Frustrating spins 1/2 and 5/2 on a triakis tetrahedron

Sites 1, 3, 5, 8 have spin s = 5/2; sites 2, 4, 6, 7 have spin s = 1/2. H = Σ J Sᵢ·Sⱼ over 18 bonds:
J = 1 on 1–2, 1–4, 1–7, 2–3, 2–8, 3–4, 3–6, 4–5, 5–6, 5–7, 6–8, 7–8
J = x on 2–4, 2–6, 2–7, 4–6, 4–7, 6–7
As x rises from 0, bound the first point x* at which the ground state's total spin changes.

Bounds are rounded outwards (lower ones down, upper ones up), and the intercepts and slopes of the states' lines are rounded up. Percentages come from the printed bounds.

Write H = A + xB. For x ≤ 0, Lieb–Mattis applies to the sublattices {1,3,5,8} and {2,4,6,7}, of spins 4×5/2 = 10 and 4×1/2 = 2, so S = 8. Let E be the lowest energy with S = 8, and F that of the other 12 sectors. Certified diagonalization (0.1 s) gives, at x = 0:
S | multiplets | energy ≥ | slope ⟨B⟩ ≤
4 | 360 | −11.651 | 1.179
5 | 316 | −12.922 | 1.266
6 | 244 | −14.246 | 1.326
7 | 168 | −15.569 | 1.377
8 | 104 | −16.931 | 1.413
9 | 56 | −10.001 | 1.446
10 | 24 | −2.349 | 1.477
11 | 7 | 5.999 | 1.501
The 5 sectors left out have energy ≥ −10.382.

Split B into solvable pieces, with S(…) summing spins:
  0.5 S(2,4,6,7)² ≥ 0
Subtract the squares' s(s+1) terms, 2×0.75 = 1.5. So B ≥ −1.5. By Weyl, F ≥ −15.569 − 1.5x while E's state at x = 0 gives E ≤ −16.93 + 1.413x, so x* ≥ 1.361/2.913 ≥ 0.467.

E and F are concave, so they lie above their chords and below their states' lines ⟨A⟩ + x⟨B⟩. The spin holds while one of E's lines is under F's chords, and has changed once one of F's lines is under E's chords. A coarse scan first finds the spin changed at x = 10, so start there.
x = 10: E ≥ −16.286 with line −3.616 − 1.266x, and F ≥ −16.995 (S = 0) with line −3.666 − 1.332x.
  −16.93 + 1.413x minus F's chord is −1.361 at 0 and 14.195 at 10, so x* ≥ 10×1.361/15.556 ≥ 0.87.
  −3.666 − 1.332x minus E's chord is 13.265 at 0 and −0.7 at 10, so x* ≤ 10×13.265/13.965 ≤ 9.50.
x = 5: E ≥ −11.954 with line −11.631 − 0.064x, and F ≥ −11.534 (S = 7) with line −9.53 − 0.4x.
  −16.93 + 1.413x minus F's chord is −1.361 at 0 and 1.669 at 5, so x* ≥ 5×1.361/3.03 ≥ 2.24.
  −3.666 − 1.332x minus E's chord is 1.628 at 5 and −0.7 at 10, so x* ≤ 5 + 5×1.628/2.328 ≤ 8.50.
x = 4: E ≥ −12.208 with line −14.518 + 0.578x, and F ≥ −11.427 (S = 7) with line −12.309 + 0.221x.
  [0, 4] is safe: at worst, where two of E's lines meet at 2.412/0.835, −12.848 < −12.578.
  [4, 5] is safe: at worst, at 5, −11.951 < −11.534.
  −11.631 − 0.064x minus F's chord is −0.417 at 5 and 4.724 at 10, so x* ≥ 5 + 5×0.417/5.141 ≥ 5.40.
x = 7: E ≥ −12.956 with line −7.178 − 0.825x, and F ≥ −13.137 (S = 0) with line −4.539 − 1.228x.
  −11.631 − 0.064x minus F's chord is −0.417 at 5 and 1.058 at 7, so x* ≥ 5 + 2×0.417/1.475 ≥ 5.56.
  −4.539 − 1.228x minus E's chord is 1.275 at 5 and −0.179 at 7, so x* ≤ 5 + 2×1.275/1.454 ≤ 6.76.
x = 6: E ≥ −12.2695 with line −9.1001 − 0.5282x, and F ≥ −12.1462 (S = 7) with line −7.4388 − 0.7845x.
  [5, 6] is safe: at worst, at 6, −12.269 < −12.147.
  −9.1001 − 0.5282x minus F's chord is −0.1231 at 6 and 0.3395 at 7, so x* ≥ 6 + 1×0.1231/0.4626 ≥ 6.26.
  −4.539 − 1.228x minus E's chord is 0.3625 at 6 and −0.179 at 7, so x* ≤ 6 + 1×0.3625/0.5415 ≤ 6.67.
x = 6.5: E ≥ −12.5754 with line −8.0893 − 0.6901x, and F ≥ −12.577 (S = 6) with line −6.181 − 0.9839x.
  −8.0893 − 0.6901x minus F's chord is −0.0837 at 6 and 0.00205 at 6.5, so x* ≥ 6 + 0.5×0.0837/0.08575 ≥ 6.4880.
  −6.181 − 0.9839x minus E's chord is 0.1851 at 6 and −0.00095 at 6.5, so x* ≤ 6 + 0.5×0.1851/0.18605 ≤ 6.4975.

So 6.4880 ≤ x* ≤ 6.4975. The width is 0.15% of the lower end, and Weyl's bound reached 7.2% of that end. Classical spins start to cant near 3.33. Further diagonalization finds a ground state with S = 6 at x = 6.52; S = 0 at x = 10.